A spin-8 Bose gas with collision energies 0, 3, 5, 8, 0, 0, 4, 0, 9: bounds for all particle numbers

N bosons of spin f = 8 share one spatial mode, so each has 17 states. With n_F the number of pairs of total spin F = 0, 2, 4, 6, 8, 10, 12, 14, 16,
H = 3 n₂ + 5 n₄ + 8 n₆ + 4 n₁₂ + 9 n₁₆.
Bound the ground-state energy E_N for every N, and the energy per pair e = lim 2E_N/N².

Bounds are rounded outwards (lower ones down, upper ones up), and the certificate's constant and x_F terms down. Gaps and percentages come from the printed numbers, and pair fractions are rounded to sum to 1.

The energy per pair is linear in the fractions x_F of pairs with each F, and any condensate bounds it from above. In one Zeeman state the x_F are squared Clebsch–Gordan coefficients, and the energies are about 9 for |8⟩, 4.645 for |7⟩, 4.999 for |6⟩, 3.842 for |5⟩, 3.406 for |4⟩, 4.656 for |3⟩, 4.585 for |2⟩, 4.386 for |1⟩ and 4.175 for |0⟩. The lowest has x = (0, 0, 0, 0, 99/437, 572/3933, 286/2001, 364/2139, 2548/8091). Among all superpositions of two Zeeman states, the following have the two lowest interior minima. The state √p |7⟩ + √(1 − p) |1⟩ has at most (144/31) p² + 4.3860 (1 − p)² + 1.1263 p(1 − p), which is at most 2.538 at p = 0.484. The state √p |7⟩ + √(1 − p) |2⟩ has at most (144/31) p² + 4.5851 (1 − p)² + 1.4371 p(1 − p), which is at most 2.667 at p = 0.496. Varying all 17 amplitudes gives e ≤ 2.269, with x ≈ (0, 0.025, 0.125, 0.009, 0.137, 0.215, 0.069, 0.284, 0.136).

For k = 1, …, 16, the rank-k multipole's square, N + 2 Σ R_k(F) n_F with the 6j symbol R_k(F) = 17{8 8 F; 8 8 k}, isn't negative. So G_k = Σ R_k(F) x_F ≥ −1/(N − 1), which tends to 0. Minimizing over the x_F under such conditions bounds e from below. Start from e ≥ 0 at x₀ = 1, and each time impose the violated one that gains most. Only the closest runners-up are named, and bounds come from the unrounded minima.
1. G₁ = (−72 x₀ − 69 x₂ − 62 x₄ − 51 x₆ − 36 x₈ − 17 x₁₀ + 6 x₁₂ + 33 x₁₄ + 64 x₁₆)/72 is −1 there. Imposing G₁ ≥ 0 gains nothing, but moves the minimum to x₁₀ = 33/50 and x₁₄ = 17/50.
2. G₂ = (2280 x₀ + 1999 x₂ + 1390 x₄ + 565 x₆ − 300 x₈ − 965 x₁₀ − 1126 x₁₂ − 415 x₁₄ + 1600 x₁₆)/2280 is −0.341 there. Imposing G₂ ≥ 0 gains nothing, but moves the minimum to x₀ ≈ 0.202, x₁₀ ≈ 0.236 and x₁₄ ≈ 0.562.
3. G₃ = (−1596 x₀ − 1211 x₂ − 469 x₄ + 301 x₆ + 714 x₈ + 505 x₁₀ − 231 x₁₂ − 735 x₁₄ + 784 x₁₆)/1596 is −0.386 there. Imposing G₃ ≥ 0 gives e ≥ 0.922, at x₀ = 1/17, x₈ = 10/23, x₁₄ = 288/713 and x₁₆ = 54/527. In its place, G₁₅ (which was −0.20) would give 0.507.
4. G₁₁ = (−78660 x₀ + 38985 x₂ − 29325 x₄ + 25845 x₆ − 25074 x₈ + 19861 x₁₀ + 17561 x₁₂ + 1721 x₁₄ + 16 x₁₆)/78660 is −0.189 there. Imposing G₁₁ ≥ 0 gives e ≥ 1.346, at x₂ ≈ 0.093, x₈ ≈ 0.287, x₁₀ ≈ 0.148, x₁₄ ≈ 0.353 and x₁₆ ≈ 0.119. In its place, G₅ (which was −0.066) would give 1.232.
5. G₅ = (−65208 x₀ − 28457 x₂ + 18326 x₄ + 24409 x₆ − 8844 x₈ − 21593 x₁₀ + 14586 x₁₂ + 5577 x₁₄ + 10816 x₁₆)/65208 is −0.079 there. Imposing G₅ ≥ 0 gives e ≥ 1.874, at x₂ ≈ 0.051, x₆ ≈ 0.096, x₈ ≈ 0.272, x₁₀ ≈ 0.084, x₁₄ ≈ 0.391 and x₁₆ ≈ 0.106. In its place, G₄ (which was −0.056) would give 1.371.
6. G₄ = (8892 x₀ + 5421 x₂ − 217 x₄ − 3759 x₆ − 2466 x₈ + 1885 x₁₀ + 3081 x₁₂ − 2535 x₁₄ + 2704 x₁₆)/8892 is −0.15 there. Imposing G₄ ≥ 0 gives e ≥ 2.230, at x₄ ≈ 0.1583, x₈ ≈ 0.0772, x₁₀ ≈ 0.2769, x₁₂ ≈ 0.0308, x₁₄ ≈ 0.3106 and x₁₆ ≈ 0.1462. In its place, G₁₂ (which was −0.017) would give 1.901.
7. G₁₄ ≈ x₀ − 0.182 x₂ − 0.2851 x₄ + 0.3483 x₆ + 0.2886 x₈ + 0.0667 x₁₀ + 0.0055 x₁₂ + 0.0001 x₁₄ + 5×10⁻⁷ x₁₆ is −0.0042 there. Imposing G₁₄ ≥ 0 gives e ≥ 2.233, at x₂ ≈ 0.005, x₄ ≈ 0.149, x₈ ≈ 0.089, x₁₀ ≈ 0.263, x₁₂ ≈ 0.038, x₁₄ ≈ 0.309 and x₁₆ ≈ 0.147.
All 16 now hold. As Σ x_F = 1,
3 x₂ + 5 x₄ + 8 x₆ + 4 x₁₂ + 9 x₁₆ ≥ 2.2335 + 3.806 G₂ + 2.775 G₃ + 2.724 G₁₁ + 9.286 G₅ + 3.918 G₄ + 0.8313 G₁₄ + 3.9962 x₀ + 1.2957 x₆,
so for every N, 2.2335 N(N − 1) − 23.3403 N ≤ 2E_N ≤ 2.269 N(N − 1). This certificate is rounded.

Unrounded, the best condensate has, for k ≤ 8, G₁ ≈ 0, G₂ ≈ 0, G₃ ≈ 0.0011, G₄ ≈ 0.00037, G₅ ≈ 0, G₆ ≈ 0.076, G₇ ≈ 0.19, G₈ ≈ 0.031. With its energy rounded up to 2.269, the excess of 0.0355 over 2.2335 comes from the certificate's terms (multiplier times value in the unrounded state), led by 0.8313·0.0173 for G₁₄ (41%), 1.2957·0.00895 for x₆ (33%), 2.724·0.00141 for G₁₁ (11%), 2.775·0.00111 for G₃ (9%) and 3.918·0.000374 for G₄ (4%). The other 2% is rounding.

Any q of the bosons have at least the q-particle ground energy, so that energy per pair also bounds e. It can be taken for the plain H, or after subtracting the best multiples of the G_k.
q | levels | e ≥, plain | e ≥, with G_k | gap | time
2 | 9 | 0.000 | 2.233 | 2.6% | 4 ms
3 | 41 | 0.000 | 2.233 | 2.6% | 0.3 s
4 | 177 | 0.640 | 2.233 | 2.6% | 1 s
Gaps are shares of 11/3 − 2.269, the gain over the mean pair energy. So 2.233 ≤ e ≤ 2.269. With the energy capped at that upper bound, the linear program proves that the optimal condensate has x₀ ≤ 0.006 and a spin per boson, √(72 G₁), of at most 2.68.

At finite N, the bounds on E_N are:
N | ≥ (same certificate) | ≥ (linear program at this N) | ≤ (diagonalization) | ≤ (condensate)
4 | −33.3 | 0.0 | 3.9 | 13.7
5 | −36.1 | 0.0 | 9.5 | 22.7
6 | −36.6 | 0.0 | 17.9 | 34.1
8 | −30.9 | 0.0 | 41.9 | 63.6